Quantum Max Cut on a triangle-free graph with 11 vertices and 15 edges

On 11 qubits, hᵢⱼ = (1 − SWAPᵢⱼ)/2 projects on a singlet. Bound the top eigenvalue λ of Σ hᵢⱼ over the 15 edges 1–2, 1–11, 2–3, 2–6, 3–4, 3–10, 4–5, 5–6, 5–9, 6–7, 7–8, 7–11, 8–9, 9–10, 10–11.

Bounds are rounded outwards (lower ones down, upper ones up). Percentages come from the printed bounds, and the share of λ that the matching achieves is rounded down.

Any state's score bounds λ from below. A maximum cut, {1,3,4,6,8,9,11} | {2,5,7,10}, misses 1–11, 3–4, 8–9, and scores 12/2 as a product state. Singlets on the matching 1–11, 3–4, 5–6, 7–8, 9–10 leave 1/4 on the other edges, and score 5 + 10/4 = 7.5.

From above, a star of d edges has Σh ≤ (d+1)/2, so the positive parts of 2⟨h⟩ − 1 form a fractional matching. Its dual, yᵢ + yⱼ ≥ 1 with y = 1/2 on every vertex, gives λ ≤ (15 + 5.5)/2 = 10.25.

Squares of Hermitian operators are nonnegative, and expand by h² = h and {hᵢⱼ, hᵢₖ} = (hᵢⱼ + hᵢₖ − hⱼₖ)/2. Images are under the 6 symmetries generated by (1 4)(2 3)(5 11)(6 10)(7 9) and (1 4 8)(2 5 7)(3 9 11).
  (3 − 2(h₁,₂ + h₁,₁₁))² = 9 − 6(h₁,₂ + h₁,₁₁) − 2h₂,₁₁, weight 9, 3 images
  (8 − 5h₁,₂ − 3h₂,₃ − 4h₂,₆)² = 64 − 37.5h₁,₂ − 25.5h₂,₃ − 32h₂,₆ − 7.5h₁,₃ − 10h₁,₆ − 6h₃,₆, weight 4, 6 images
  (2 − (h₂,₆ + h₅,₆ + h₆,₇))² = 4 − 2(h₂,₆ + h₅,₆ + h₆,₇) − 0.5(h₂,₅ + h₂,₇ + h₅,₇), weight 38, 2 images
The weighted sum is ≥ 0, with constant 3×9×9 + 6×4×64 + 2×38×4 = 2083. Dropping non-edges, each coefficient of −h should reach 204:
  1–2, 1–11, 3–4, 4–5, 7–8, 8–9: 9×6 + 4×37.5 = 204
  2–3, 5–9, 7–11: 2×4×25.5 = 204
  2–6, 3–10, 5–6, 6–7, 9–10, 10–11: 4×32 + 38×2 = 204
So λ ≤ 2083/204 < 10.2108.

Diagonalization certifies 8.6555 ≤ λ ≤ 8.6556. Measured from the lower end, the stars are 18% off and these squares 18%. At level k of a hierarchy, a semidefinite program finds the best sum of squares of degree-k polynomials in Paulis or swaps:
  Pauli level 1 (12 moments): λ ≤ 12.1219, 40% off
  swap level 1 (192 moments): λ ≤ 9.3615, 8.2% off
  Pauli level 2 (192 moments, 0.1 s): λ ≤ 8.9738, 3.7% off
  swap level 1 plus products of two edges (635 moments, 0.6 s): λ ≤ 8.7207, 0.75% off

Uncertified ⟨h⟩ at swap level 1 (in brackets, one of several top eigenstates, symmetrized), for one edge of each symmetry class: 0.67 (0.60) on 1–2, 0.56 (0.61) on 2–3, 0.61 (0.54) on 2–6. The relaxation puts 17.692 on the 55 pairs within {1…11}, where a total spin ≥ 1/2 allows (11 − 1)(11 + 3)/8 = 17.5. That constraint alone gives 9.3346, closing 4% of the gap. Summed before rounding, the relaxation puts 3.120 on 1–2, 1–11, 2–3, 3–10, 10–11, whose top eigenvalue is ≈ 3.118. That constraint with its symmetry images gives 9.3542, closing 1% of the gap.

Total spin 11/2 scores 0. For each lower total spin S, the top eigenvalue, and its bound from swap level 1 with ⟨hS²⟩ = S(S+1)⟨h⟩ imposed:
  S = 9/2, irrep [10,1], dimension 11 − 1 = 10: x/2 ≈ 2.651, where x² − 7x + 9 = 0; bound 2.745
  S = 7/2, irrep [9,2], dimension 55 − 11 = 44: 5.004; bound 5.313
  S = 5/2, irrep [8,3], dimension 165 − 55 = 110: 6.910; bound 7.317
  S = 3/2, irrep [7,4], dimension 330 − 165 = 165: 8.182; bound 8.647
  S = 1/2, irrep [6,5], dimension 462 − 330 = 132: 8.656; bound 9.326
Only S = 1/2 has a bound reaching λ.

By the printed squares alone, the matching achieves 7.5/10.2108 ≥ 73.4% of λ. With an integral matching the star formula would read (15 + 5)/2 = 10, which the squares miss but diagonalization confirms.